Testing the largest local energy for a sech-type well in two-dimensional hyperbolic space

(a) A particle in two-dimensional hyperbolic space of curvature −1 has H = −∇² + V with V = −4 sech⁶r (ħ²/2m = 1), where r is the distance from a fixed point. E₀ is its lowest energy. The ground state has no node, so work among radial states. Here ∇²ψ = ψ″ + ψ′ coth r, with weight sinh r. Put y = sech²r ∈ (0, 1], so that y′ = −2y tanh r, tanh²r = 1 − y and V = −4y³. Let φ > 0 have −φ′/φ = W, where W = −(y/2) tanh r. Prove or refute the claim E₀ ≤ sup Hφ/φ.
(b) As in (a), with V = −8 sech⁶r (which becomes −8y³) and W = (−1 − 3y/2) tanh r.
(c) As in (a), with V = −60 sech⁶r (which becomes −60y³) and W = (4 + y/2) tanh r.

Bounds are rounded outwards (lower ones down, upper ones up). Gaps and percentages come from the rounded numbers as printed.

(a) The local energy is U = Hφ/φ = V + div W − W², where div W = W′ + W coth r. Here
  div W = y/2 − 3y²/2 and W² = y²/4 − y³/4
  U = y/2 − 7y²/4 − 15y³/4
  3/100 − U = 3/100 − y/2 + 7y²/4 + 15y³/4 = (y − 1/10)²(71/32 + 15y/4) + (9/32)(y − 1/6)² ≥ 0
so sup U ≤ 3/100 = 0.03. That would bound E₀ if φ were a trial state, but it is not normalizable.

The other half of Barta's inequality, E₀ ≥ inf U, holds for any other W too, and needs no decay. With W = (a + by + ky²) tanh r, U = a − a² + (a² − 2ab + a − b)y + (2ab − 2ak − b² + 3b − 3k)y² + (2ak + b² − 2bk + 5k − 4)y³ + (2bk − k²)y⁴ + k²y⁵, and inf U is largest near a = 0.935, b = 0.676 and k = 0.433. For W = (19/20 + 13y/20 + 9y²/20) tanh r,
  div W = 19/20 + 3y/10 + 3y²/5 + 9y³/4 and W² = 361/400 + 133y/400 + 17y²/400 − 277y³/400 − 153y⁴/400 − 81y⁵/400
  U = 19/400 − 13y/400 + 223y²/400 − 423y³/400 + 153y⁴/400 + 81y⁵/400
  U − 1/25 = (169/4800)(y − 6/13)² + (81/400)y³(y − 2/3)² + (261/400)y²(y − 51/58)² + 619y²/34800 ≥ 0
so E₀ ≥ 1/25 = 0.04. That exceeds 3/100, so the claim is false.

Upper bound. Take ψ = (1 + y/2)χ with χ = sech r, so that ψ′/χ = (−1 − 3y/2) tanh r. Averaging over the normalized χ², ⟨yⁿ⁺¹⟩/⟨yⁿ⟩ = (2n + 1)/(2n + 3), so ⟨y⟩ = 1/3, ⟨y²⟩ = 1/5, ⟨y³⟩ = 1/7, ⟨y⁴⟩ = 1/9 and ⟨y⁵⟩ = 1/11. Then
  norm = ⟨1 + y + y²/4⟩ = 1 + 1/3 + 1/20 = 83/60
  kinetic = ⟨1 + 2y − 3y²/4 − 9y³/4⟩ = 1 + 2/3 − 3/20 − 9/28 = 251/210
  potential = ⟨−4y³ − 4y⁴ − y⁵⟩ = −4/7 − 4/9 − 1/11 = −767/693
and E₀ ≤ (251/210 − 767/693)/(83/60) = 1226/19173 < 0.0640.

So 0.0400 ≤ E₀ ≤ 0.0640, a gap of 13% of the binding energy (0.191 below the continuum at 1/4). Numerically (uncertified) E₀ ≈ 0.05940. On the same scale the lower bound misses it by 10%, and the upper by 2.4%.

(b) Here
  div W = −1 + y/2 − 9y²/2 and W² = 1 + 2y − 3y²/4 − 9y³/4
  U = −2 − 3y/2 − 15y²/4 − 23y³/4
  −2 − U = 3y/2 + 15y²/4 + 23y³/4 ≥ 0
so sup U ≤ −2. That would bound E₀ if φ were a trial state, but it is not normalizable.

With W = ay tanh r, U = −ay + (3a − a²)y² + (a² − 8)y³, and inf U is largest near a = 3.29. For W = (7y/2) tanh r,
  div W = 21y²/2 − 7y/2 and W² = 49y²/4 − 49y³/4
  U = −7y/2 − 7y²/4 + 17y³/4
  U + 15/8 = 15/8 − 7y/2 − 7y²/4 + 17y³/4 = (y − 2/3)²(217/60 + 17y/4) + (3/10)(y − 17/18)² ≥ 0
so E₀ ≥ −15/8 = −1.875. That exceeds −2, so the claim is false.

Upper bound. The state ψ = (sech r)^a has ⟨yⁿ⁺¹⟩/⟨yⁿ⟩ = (2a + 2n − 1)/(2a + 2n + 1), and kinetic energy 2a²/(2a + 1). So ⟨H⟩ = 2a²/(2a + 1) − 8(2a − 1)/(2a + 5), which has a minimum near a = 2.47, and a = 5/2 gives E₀ ≤ 25/12 − 16/5 = −67/60 < −1.116.

So −1.875 ≤ E₀ ≤ −1.116, a gap of 53% of the binding energy (1.42 below the continuum at 1/4). Numerically (uncertified) E₀ ≈ −1.1694. On the same scale the lower bound misses it by 50%, and the upper by 3.8%.

(c) Here
  div W = 4 + 7y/2 + 3y²/2 and W² = 16 − 12y − 15y²/4 − y³/4
  U = −12 + 31y/2 + 21y²/4 − 239y³/4
  −33/4 − U = 15/4 − 31y/2 − 21y²/4 + 239y³/4 = (y − 1/3)²(403/12 + 239y/4) + 1/54 + y/4 + y² ≥ 0
so sup U ≤ −33/4 = −8.25. As W → 4 as r → ∞, φ is normalizable and its energy is an average of U, and the claim is true.

With W = (a + by) tanh r, U = a − a² + (a² − 2ab + a − b)y + (2ab − b² + 3b)y² + (b² − 60)y³, and inf U is largest near a = 5.40 and b = 6.50. For W = (27/5 + 13y/2) tanh r,
  div W = 27/5 − 11y/10 + 39y²/2 and W² = 729/25 + 1026y/25 − 559y²/20 − 169y³/4
  U = −594/25 − 2107y/50 + 949y²/20 − 71y³/4
  U + 181/5 = 311/25 − 2107y/50 + 949y²/20 − 71y³/4 = (1 − y)[(71/4)(y − 297/355)² + 23/1420] ≥ 0
so E₀ ≥ −181/5 = −36.2.

Upper bound. The state ψ = (sech r)^a has ⟨yⁿ⁺¹⟩/⟨yⁿ⟩ = (2a + 2n − 1)/(2a + 2n + 1), and kinetic energy 2a²/(2a + 1). So ⟨H⟩ = 2a²/(2a + 1) − 60(2a − 1)/(2a + 5), which has a minimum near a = 10.9, and a = 11 gives E₀ ≤ 242/23 − 140/3 = −2494/69 < −36.144.

So −36.200 ≤ E₀ ≤ −36.144, a gap of 0.24% of the zero-point energy (23.8). Numerically (uncertified) E₀ ≈ −36.1794. On the same scale the lower bound misses it by 0.087%, and the upper bounds −8.250 and −36.144 by 117% and 0.15%.